H in a slab of width 9 and in an electric field of 0.03, m = 1: a lower bound from the local energy, built term by term

An electron moves at distance r from a nucleus of charge 1 fixed at the origin. An electric field of 0.03 is parallel to z. A hard wall confines it to −1 ≤ z ≤ 8. E is the lowest level with angular momentum 1 about the z axis. In atomic units
  H = −∇²/2 + V, with V = 3z/100 − 1/r.
A large variational calculation gives E ≈ 0.023613 (computed). The task is to prove a lower bound without a basis set.

The configurations are |z| ≤ r with −1 ≤ z ≤ 8. The lowest state is unique and has no nodes beyond those that its symmetry forces, so it is χ times a function of r and z, where χ = x + iy. As ∇²χ = 0, ∇²(χf) = χΔf, where Δf = ∇²f + 2∇χ·∇f/χ. Then
  |∇r|² = 1, |∇z|² = 1, ∇r·∇z = z/r, Δr = 4/r, Δz = 0.

The local energy of φ = χ exp(−S) is
  W = Hφ/φ = V + ΔS/2 − |∇S|²/2.
For any state ψ of this form, integration by parts gives ⟨ψ|H − W|ψ⟩ = ∫|∇ψ − ψ∇φ/φ|²/2 ≥ 0, so E ≥ inf W (Barta's inequality). Here S must be finite inside the region. It may have cusps, but no kink across a surface, which would add a delta function to W. W is concave in the coefficients of S, so optimizing them is a convex problem with one constraint for each configuration, and only a few constraints are active. Adding a multiple of f to S changes W at the rate Δf/2 − ∇S·∇f. It can raise the best bound by at most its coefficient times the sum of these rates, weighted by the active constraints' Lagrange multipliers. Limits are for ε → 0⁺. Where W diverges, the constraint is that its leading coefficient is not negative, and the rates are those of that coefficient. The rates use the printed coefficients. Multipliers and optimized values are only computed. The multipliers add up to 1, apart from those where W diverges, and negligible ones are left out. “Proved” means that W ≥ the bound, with its denominators cleared, was verified rigorously for all configurations by Bernstein subdivision. Proved bounds are rounded down, and the gaps and their percentages come from the bounds and E as printed.

Start with S = αr + βz + γ ln(1 + z) + δ ln(8 − z), for which
  W = (2α − 1)/r − α²/2 + 3z/100 − γ/(2(1 + z)²) − δ/(2(8 − z)²) − (β + γ/(1 + z) − δ/(8 − z))²/2 − αz(β + γ/(1 + z) − δ/(8 − z))/r.
With δ = −0.2, γ = −0.7, β = 0.18 and α = 0.521, E ≥ −0.036 is proved, which leaves a gap of 0.060 to the computed E.
At the optimum, the active constraints are:
  (1) r = 1/ε + 1.6, z = 1.6 (far away, at 90° to +z): multiplier 0.68
  (2) r = 3.8, z = 3.8 (along +z): multiplier 0.24
  (3) r = 0.35, z = −0.35 (along −z): multiplier 0.08
Constraint (1) lies on r = 1/ε + z, where
  W → −α²/2 + 3z/100 − γ/(2(1 + z)²) − δ/(2(8 − z)²) − (β + γ/(1 + z) − δ/(8 − z))²/2.

Each new term comes from a scan of simple ones, with constants sized from the variational wave function. Every candidate in turn is added, with all the coefficients roughly optimized, and one is picked by how much of the gap it closes, with a penalty for a long Δf. The other candidates shown are sampled afterwards, favouring those that gain, but leaving out any that beat it or nearly tie. Pairs of the candidates shown are tried too, though some may be skipped. A pair is kept only if it looks clearly better than those tried that include the term picked and have no tiny coefficient. The search also tries dropping a term that it added earlier, or changing any constant in it. These tries are reported only when they are adopted.

Round 1. About 55 candidates are tried for a term ηf, including these:
  f = z/(10 + r²), Δf = 8r²z/(10 + r²)³ − 14z/(10 + r²)².
  f = ln(3 + r + z), Δf = 4/(r(3 + r + z)) − 2/(3 + r + z)² − 2z/(r(3 + r + z)²).
  f = z³/r², Δf = 6z/r² − 14z³/r⁴.
  f = z²/r, Δf = 2/r − 6z²/r³.
  f = r²/(2 + r), Δf = 10/(2 + r) − 8r/(2 + r)² + 2r²/(2 + r)³.
  f = z⁴/(2 + r), Δf = 12z²/(2 + r) − 12z⁴/(r(2 + r)²) + 2z⁴/(2 + r)³.
  f = z/(2 + r), Δf = 2z/(2 + r)³ − 6z/(r(2 + r)²).
With all the coefficients optimized again:
  f | rates at (1), (2), (3) | weighted sum | best η | bound
  z/(10 + r²) | 0, −0.025, 0.16 | 0.0068 | 0.46 | −0.033
  ln(3 + r + z) | 0, −0.082, 1.9 | 0.13 | 0.60 | −0.004
  z³/r² | 0, −1.7, 13 | 0.63 | 0.0061 | −0.032
  z²/r | 0, −1.1, −7.1 | −0.83 | −0.030 | −0.021
  r²/(2 + r) | −0.52, −0.047, 1.5 | −0.24 | −0.34 | −0.009
  z⁴/(2 + r) | 0, −13, 0.17 | −3.1 | −0.0027 | −0.030
  z/(2 + r) | 0, −0.11, 1.0 | 0.054 | 0.26 | −0.026
Keep ln(3 + r + z), so that S = αr + βz + γ ln(1 + z) + δ ln(8 − z) + η ln(3 + r + z).
With η = 0.6, δ = −0.7, γ = −0.83, β = −0.023 and α = 0.404, E ≥ −0.005 is proved, which leaves a gap of 0.029.
At the optimum, the active constraints are:
  (1) r = 8.1, z = 1.1 (at 82° to +z): multiplier 0.6
  (2) r = 2.8, z = 2.8 (along +z): multiplier 0.37
  (3) r = 0.63, z = −0.63 (along −z): multiplier 0.02
  (4) r = 7, z = 7 (along +z): multiplier 0.01
Constraint (2) lies on r = z, where
  W = (2α − 1)/z + 3z/100 − γ/(2(1 + z)²) + 2η/(z(3 + 2z)) − 2η/(3 + 2z)² − δ/(2(8 − z)²) − (α + β + γ/(1 + z) + 2η/(3 + 2z) − δ/(8 − z))²/2.

Round 2. About 55 candidates are tried for a term ζf, including these:
  f = z²/(2 + r)², Δf = 2/(2 + r)² − 16z²/(r(2 + r)³) + 6z²/(2 + r)⁴.
  f = z/(100 + r²), Δf = 8r²z/(100 + r²)³ − 14z/(100 + r²)².
  f = z², Δf = 2.
  f = z²/(2 + r), Δf = 2/(2 + r) − 8z²/(r(2 + r)²) + 2z²/(2 + r)³.
  f = z³/r².
With all the coefficients optimized again:
  f | rates at (1), (2), (3), (4) | weighted sum | best ζ | bound
  z²/(2 + r)² | 0.014, −0.16, −0.47, −0.082 | −0.061 | −0.072 | −0.0014
  z/(100 + r²) | 0.0013, −0.0051, 0.026, −0.0042 | −0.00063 | −39 | 0.0005
  z² | 1.45, −1.45, −2.26, −13.7 | 0.15 | 0.0067 | −0.0036
  z²/(2 + r) | 0.14, −0.57, −1.1, −1.2 | −0.16 | −0.019 | −0.0024
  z³/r² | 0.062, −1.9, 8.9, −1.6 | −0.50 | −0.0040 | −0.0027
Keep z/(100 + r²), so that S = αr + βz + γ ln(1 + z) + δ ln(8 − z) + η ln(3 + r + z) + ζz/(100 + r²).
With ζ = −40, η = 1, δ = −0.3, γ = −0.88, β = 0.36 and α = 0.31, E ≥ −0.001 is proved, which leaves a gap of 0.025.
At the optimum, the active constraints are:
  (1) r = 4.4, z = 1.53 (at 70° to +z): multiplier 0.84
  (2) r = 7.4, z = 2.4 (at 71° to +z): multiplier 0.09
  (3) r = 6.8, z = 6.8 (along +z): multiplier 0.05
  (4) r = 0.68, z = −0.68 (along −z): multiplier 0.02
Constraint (4) lies on r = −z, where
  W = −(6α + 2η − 3)/(3z) + 3z/100 − γ/(2(1 + z)²) − 7ζz/(100 + z²)² + 4ζz³/(100 + z²)³ − δ/(2(8 − z)²) − (α − β − γ/(1 + z) − ζ/(100 + z²) + 2ζz²/(100 + z²)² + δ/(8 − z))²/2.

Round 3. Try other constants in the term ln(3 + r + z), written as ln(k + r + z):
  k = 0.5: 0.0099
  k = 1: 0.0070
  k = 10: −0.0074
  k = 20: −0.0103
Keep k = 0.5, so that S = αr + βz + γ ln(1 + z) + δ ln(8 − z) + η ln(0.5 + r + z) + ζz/(100 + r²).
With ζ = −20, η = 0.2, δ = −0.3, γ = −0.946, β = 0.287 and α = 0.3977, E ≥ 0.0096 is proved, which leaves a gap of 0.014.
At the optimum, the active constraints are:
  (1) r = 3.75, z = 1.33 (at 69° to +z): multiplier 0.526
  (2) r = 6.52, z = 1.97 (at 72° to +z): multiplier 0.41
  (3) r = 6.7, z = 6.7 (along +z): multiplier 0.06
  (4) r = 0.83, z = −0.83 (along −z): multiplier 0.004

Round 4. About 55 candidates are tried for a term κf, including these:
  f = z⁴, Δf = 12z².
  f = z³/(2 + r)³, Δf = 6z/(2 + r)³ − 30z³/(r(2 + r)⁴) + 12z³/(2 + r)⁵.
  f = z²/(100 + r²), Δf = 2/(100 + r²) − 18z²/(100 + r²)² + 8r²z²/(100 + r²)³.
  f = z³/(5 + r)³, Δf = 6z/(5 + r)³ − 30z³/(r(5 + r)⁴) + 12z³/(5 + r)⁵.
  f = rz, Δf = 6z/r. It makes ε²W → −κ²/2 at r = 1/ε, z = 0, so κ = 0.
One more from the sample is left out, because its weighted sum of rates is unreliable.
With all the coefficients optimized again:
  f | rates at (1), (2), (3), (4) | weighted sum | best κ | bound
  z⁴ | 11, 22, −660, −9.2 | −25 | −0.00021 | 0.0134
  z³/(2 + r)³ | 0.019, 0.0084, −0.087, 0.41 | 0.0099 | 0.059 | 0.0103
  z²/(100 + r²) | 0.0093, 0.0056, −0.059, −0.086 | 0.0033 | 1.2 | 0.0131
  z³/(5 + r)³ | 0.0055, 0.0034, −0.043, 0.048 | 0.0019 | 0.48 | 0.0105
Keep z⁴, so that S = αr + βz + γ ln(1 + z) + δ ln(8 − z) + η ln(0.5 + r + z) + ζz/(100 + r²) + κz⁴.
With κ = −0.0002, ζ = −20, η = 0.22, δ = −0.96, γ = −0.94, β = 0.176 and α = 0.395, E ≥ 0.0131 is proved, which leaves a gap of 0.011.
At the optimum, the active constraints are:
  (1) r = 3.7, z = 1.3 (at 69° to +z): multiplier 0.502
  (2) r = 6.89, z = 2.35 (at 70° to +z): multiplier 0.48
  (3) r = 2.2, z = 2.2 (along +z): multiplier 0.008
  (4) r = 7.5, z = 7.5 (along +z): multiplier 0.006
  (5) r = 0.83, z = −0.83 (along −z): multiplier 0.004

Round 5. Try other constants in the term ln(0.5 + r + z), written as ln(k + r + z):
  k = 0.1: 0.0163
  k = 0.2: 0.0157
  k = 1: 0.0103
  k = 3: 0.0034
Keep k = 0.1, so that S = αr + βz + γ ln(1 + z) + δ ln(8 − z) + η ln(0.1 + r + z) + ζz/(100 + r²) + κz⁴.
With κ = −0.0002, ζ = −18, η = 0.2, δ = −0.97, γ = −0.986, β = 0.163 and α = 0.399, E ≥ 0.016 is proved, which leaves a gap of 0.0076.
At the optimum, the active constraints are:
  (1) r = 6.8, z = 2.3 (at 70° to +z): multiplier 0.599
  (2) r = 3.51, z = 1.08 (at 72° to +z): multiplier 0.34
  (3) r = 2.4, z = 2.4 (along +z): multiplier 0.05
  (4) r = 7.46, z = 7.46 (along +z): multiplier 0.007
  (5) r = 1.19, z = −0.82 (at 134° to +z): multiplier 0.004

Round 6. About 55 candidates are tried for a term νf, including these:
  f = z/(20 + r)², Δf = 6z/(20 + r)⁴ − 12z/(r(20 + r)³).
  f = z²/(100 + r²).
  f = z²/(30 + r²), Δf = 2/(30 + r²) − 18z²/(30 + r²)² + 8r²z²/(30 + r²)³.
  f = z/(10 + r²).
  f = z².
  f = 1/(10 + r − z), Δf = −40/(r(10 + r − z)³).
With all the coefficients optimized again:
  f | rates at (1), (2), (3), (4), (5) | weighted sum | best ν | bound
  z/(20 + r)² | −0.0000952, 0.000201, −0.00108, −0.00140, 0.0120 | −0.0000045 | no gain (meaning under about 1% of what is left to gain)
  z²/(100 + r²) | 0.0040, 0.011, −0.011, −0.13, −0.079 | 0.0044 | 0.28 | 0.0171
  z²/(30 + r²) | 0.0078, 0.028, −0.051, −0.15, −0.26 | 0.0096 | 0.094 | 0.0168
  z/(10 + r²) | 0.00014, 0.0019, −0.060, 0.014, 0.46 | −0.00033 | no gain
  z² | 0.66, 1.3, −0.75, −27, −8.1 | 0.58 | 0.0031 | 0.0175
  1/(10 + r − z) | 0.00068, 0.00036, −0.0083, −0.0027, 0.058 | 0.00033 | 0.87 | 0.0164
Keep z², so that S = αr + βz + γ ln(1 + z) + δ ln(8 − z) + η ln(0.1 + r + z) + ζz/(100 + r²) + κz⁴ + νz².
With ν = 0.003, κ = −0.0002, ζ = −18, η = 0.22, δ = −0.9, γ = −0.986, β = 0.1586 and α = 0.399, E ≥ 0.0172 is proved, which leaves a gap of 0.0064.
At the optimum, the active constraints are:
  (1) r = 3.54, z = 0.68 (at 79° to +z): multiplier 0.435
  (2) r = 7.38, z = 2.66 (at 69° to +z): multiplier 0.36
  (3) r = 4.2, z = 4.2 (along +z): multiplier 0.2
  (4) r = 7, z = 7 (along +z): multiplier 0.003
  (5) r = 1.23, z = −0.84 (at 133° to +z): multiplier 0.002

Round 7. About 50 candidates are tried for a term τf, including these:
  f = z³/(5 + r), Δf = 6z/(5 + r) − 10z³/(r(5 + r)²) + 2z³/(5 + r)³.
  f = r², Δf = 10. It makes ε²W → −2τ² at r = 1/ε, z = 0, so τ = 0.
  f = ln(10 + r² − z²), Δf = 8/(10 + r² − z²) − 4r²/(10 + r² − z²)² + 4z²/(10 + r² − z²)².
  f = ln(100 + r² − z²), Δf = 8/(100 + r² − z²) − 4r²/(100 + r² − z²)² + 4z²/(100 + r² − z²)².
With all the coefficients optimized again:
  f | rates at (1), (2), (3), (4), (5) | weighted sum | best τ | bound
  z³/(5 + r) | 0.29, 0.41, −2.1, −11, 1.7 | −0.18 | −0.011 | 0.0186
  ln(10 + r² − z²) | −0.0094, −0.060, 0.4, 0.4, 0.25 | 0.056 | 0.015 | 0.0180
  ln(100 + r² − z²) | 0.0060, −0.016, 0.04, 0.04, 0.029 | 0.0050 | 0.53 | 0.0191
Keep ln(100 + r² − z²), so that S = αr + βz + γ ln(1 + z) + δ ln(8 − z) + η ln(0.1 + r + z) + ζz/(100 + r²) + κz⁴ + νz² + τ ln(100 + r² − z²).
With τ = 0.5, ν = 0.011, κ = −0.00021, ζ = −12, η = 0.25, δ = −0.87, γ = −0.988, β = 0.0871 and α = 0.3743, E ≥ 0.0189 is proved, which leaves a gap of 0.0047.
At the optimum, the active constraints are:
  (1) r = 8.3, z = 1.9 (at 77° to +z): multiplier 0.309
  (2) r = 3.24, z = 0.15 (at 87° to +z): multiplier 0.21
  (3) r = 2.43, z = 2.43 (along +z): multiplier 0.21
  (4) r = 8.5, z = 3.2 (at 68° to +z): multiplier 0.2
  (5) r = 4.6, z = 4.6 (along +z): multiplier 0.05
  (6) r = 6.5, z = 6.5 (along +z): multiplier 0.02
  (7) r = 1.24, z = −0.86 (at 134° to +z): multiplier 0.001

Round 8. About 45 candidates are tried for a term ξf, including these:
  f = z²/(20 + r)², Δf = 2/(20 + r)² − 16z²/(r(20 + r)³) + 6z²/(20 + r)⁴.
  f = z²/r.
  f = z²/(5 + r), Δf = 2/(5 + r) − 8z²/(r(5 + r)²) + 2z²/(5 + r)³.
  f = z³/(2 + r)², Δf = 6z/(2 + r)² − 20z³/(r(2 + r)³) + 6z³/(2 + r)⁴.
  f = rz. It makes ε²W → −ξ²/2 at r = 1/ε, z = 0, so ξ = 0.
  f = z²/(10 + r²), Δf = 2/(10 + r²) − 18z²/(10 + r²)² + 8r²z²/(10 + r²)³.
With all the coefficients optimized again:
  f | best ξ | bound
  z²/(20 + r)² | −12 | 0.0208
  z²/r | −0.011 | 0.0205
  z²/(5 + r) | −0.11 | 0.0207
  z³/(2 + r)² | −0.031 | 0.0206
  z²/(10 + r²) | −0.082 | 0.0203
Keep z²/(20 + r)², so that S = αr + βz + γ ln(1 + z) + δ ln(8 − z) + η ln(0.1 + r + z) + ζz/(100 + r²) + κz⁴ + νz² + τ ln(100 + r² − z²) + ξz²/(20 + r)².
With ξ = −12, τ = 0.54, ν = 0.03, κ = −0.00026, ζ = 2, η = 0.17, δ = −0.96, γ = −0.98, β = −0.024 and α = 0.387, E ≥ 0.0206 is proved, which leaves a gap of 0.0030.

In all, S = 0.387r − 0.024z − 0.98 ln(1 + z) − 0.96 ln(8 − z) + 0.17 ln(0.1 + r + z) + 2z/(100 + r²) − 0.00026z⁴ + 0.03z² + 0.54 ln(100 + r² − z²) − 12z²/(20 + r)²
gives E ≥ 0.0206. The gap is 5.1% of the first one. Optimized, all the terms give 0.0208, and leaving out one that was added earlier would give:
  without ln(0.1 + r + z): −0.010
  without z/(100 + r²): 0.0207
  without z⁴: 0.0166
  without z²: 0.0173
  without ln(100 + r² − z²): 0.0182